Ground state of 18 particles with the inverse-cube repulsion 1/r³ on a cone

18 identical classical particles lie on the cone z = 4ρ, ρ ≤ 1 (ρ is the distance from the z axis). Each of the 153 pairs adds v = 1/r³, with r the straight-line distance. Enclose the lowest energy E₀ over all configurations.

Bounds are rounded outwards (lower ones down, upper ones up). Gaps come from the printed bounds.

The tangent in r² at r = 3.09 gives v ≥ 0.084735 − 0.0053248r² (rounded outwards). All points lie in a ball of squared radius 289/64, so Σ_pairs r² ≤ 1463.0625, and E₀ ≥ 5.1. A regular 18-gon at ρ = 1 has the distances 0.347, 0.684, 1, 1.286, 1.532, 1.732, 1.879, 1.97, 2. Unrounded, they give v = 23.9, 3.12, 1.00, 0.471, 0.278, 0.192, 0.151, 0.131, 0.125, so E₀ ≤ 528.

The best of 600 numerical descents (point group C1), with its particles grouped by place on the meridian, and with distances and energies from the unrounded positions:
particles | ρ | z | azimuths φ (°) | nearest r | Σv within
1 | 0 | 0 | – | 0.775 | 0
1 | 0.188 | 0.752 | 208 | 0.775 | 0
1 | 0.337 | 1.348 | 31 | 0.794 | 0
1 | 0.438 | 1.753 | 218 | 0.873 | 0
2 | 0.54 to 0.55 | 2.17 to 2.21 | 102 326 | 0.92 to 0.93 | 0.9625
1 | 0.691 | 2.764 | 194 | 0.888 | 0
4 | 0.75 to 0.79 | 3 to 3.16 | 51 127 264 338 | 0.89 to 0.93 | 4.5135
7 | 1 | 4 | 0 51 102 155 205 255 307 | 0.85 to 0.87 | 13.5154
Pairs between rows add 41.6192. The total, verified and rounded up, gives E₀ ≤ 60.62.

Let K(x, x′) = Σ_m K_m(s, s′) cos m(φ − φ′), s being the place on the meridian. If each K_m is a positive semidefinite form in a few functions of s, then Σ_ij K, with i = j included, is a sum of squares. Subtracting it and sharing the one-body terms among the pairs gives E₀ ≥ 153 min [v − 2K(x, x′) + W(x) + W(x′)] with W = −K(x, x)/17. With functions adapted to the trial configuration above, a semidefinite program picks K at sampled positions, and the minimum is then bounded rigorously on small cells that cover all positions. Its dual, the relaxed optimum, is a pair distribution that no configuration need have. The table gives its (uncertified) particle count and mean z in zones cut midway between the rows above. Gaps are relative to 18a|v′(a)| = 83.4, with a = 0.865 the median nearest distance.
functions for m = 0, 1, … | relaxed optimum | lower bound | gap | seconds
5 2 1 | 1.85 at ≈0, 0.03 at 0.74, 2.1 at 1.21, 0.54 at 1.66, 1.17 at 2.16, 2.3 at 2.65, 0.53 at 3.02, 9.48 at 3.96 | 35.9 | 30% | 5.4
7 4 2 1 | 1.27 at ≈0, 0.52 at 0.87, 1.31 at 1.16, 0.39 at 1.76, 2.17 at 2.16, 1.94 at 2.78, 1.68 at 3, 8.72 at 3.98 | 49.9 | 13% | 6.1
10 6 5 3 2 1 | 1.02 at ≈0, 1.19 at 0.83, 0.72 at 1.4, 0.88 at 1.74, 2.15 at 2.15, 1.19 at 2.81, 3.58 at 3.08, 7.27 at 4 | 58.95 | 2.0% | 9.5
13 10 8 7 5 3 2 1 | 1 at ≈0, 1 at 0.75, 0.9 at 1.34, 0.94 at 1.67, 2.56 at 2.23, 0.34 at 2.76, 4.26 at 3.09, 7 at 4 | 60.00 | 0.74% | 19
13 12 12 11 10 8 6 5 3 2 1 1 | 1 at ≈0, 1 at 0.75, 1.08 at 1.37, 0.78 at 1.71, 2.53 at 2.23, 0.28 at 2.75, 4.34 at 3.08, 6.99 at 4 | 60.13 | 0.59% | 34

A harmonic costs nothing on a thin ring where its own sum vanishes. On the trial's largest row, the unrounded angles give Σ_ij cos m(φ − φ′) = 0.001, 0.01, 0.004, 0.01, 0.06, 0.05, 48.58, 0.08, 0.22, 0.04, 0.05 for m = 1 to 11. Of the best kernel's gap of 0.49 (with shares from unrounded values), 23% is the trial's Σ_ij K, led by m = 1 (6%), m = 0 (6%) and m = 5 (3%). Passing from sampled positions to whole cells loses 59%, and the rest is pairs above the minimum.

The number n of particles with z < 2.5 is 6 in the trial and 6.39 in the best kernel's relaxed optimum. Once n is fixed, pairs with two, one or no particles there can have separate minima. For n = 6 a new kernel gives 15 × 0.38897 + 72 × 0.39251 + 66 × 0.39725 ≥ 60.31. One more kernel is made for n = 0 to 5 together and one for n = 7 to 18 together (72 s in all), and each n takes the best bound from any kernel, the earlier ones included:
n | E, at least
0 to 3 | 61.63
4 | 61.12
5 | 60.59
6 | 60.31
7 | 60.39
8 | 60.81
9 to 18 | 61.22
Bounds above 60.62 rule out all but n = 5 to 7 for a ground state. In all, 60.31 ≤ E₀ ≤ 60.62, a gap of 0.37% against the tangent's 67%.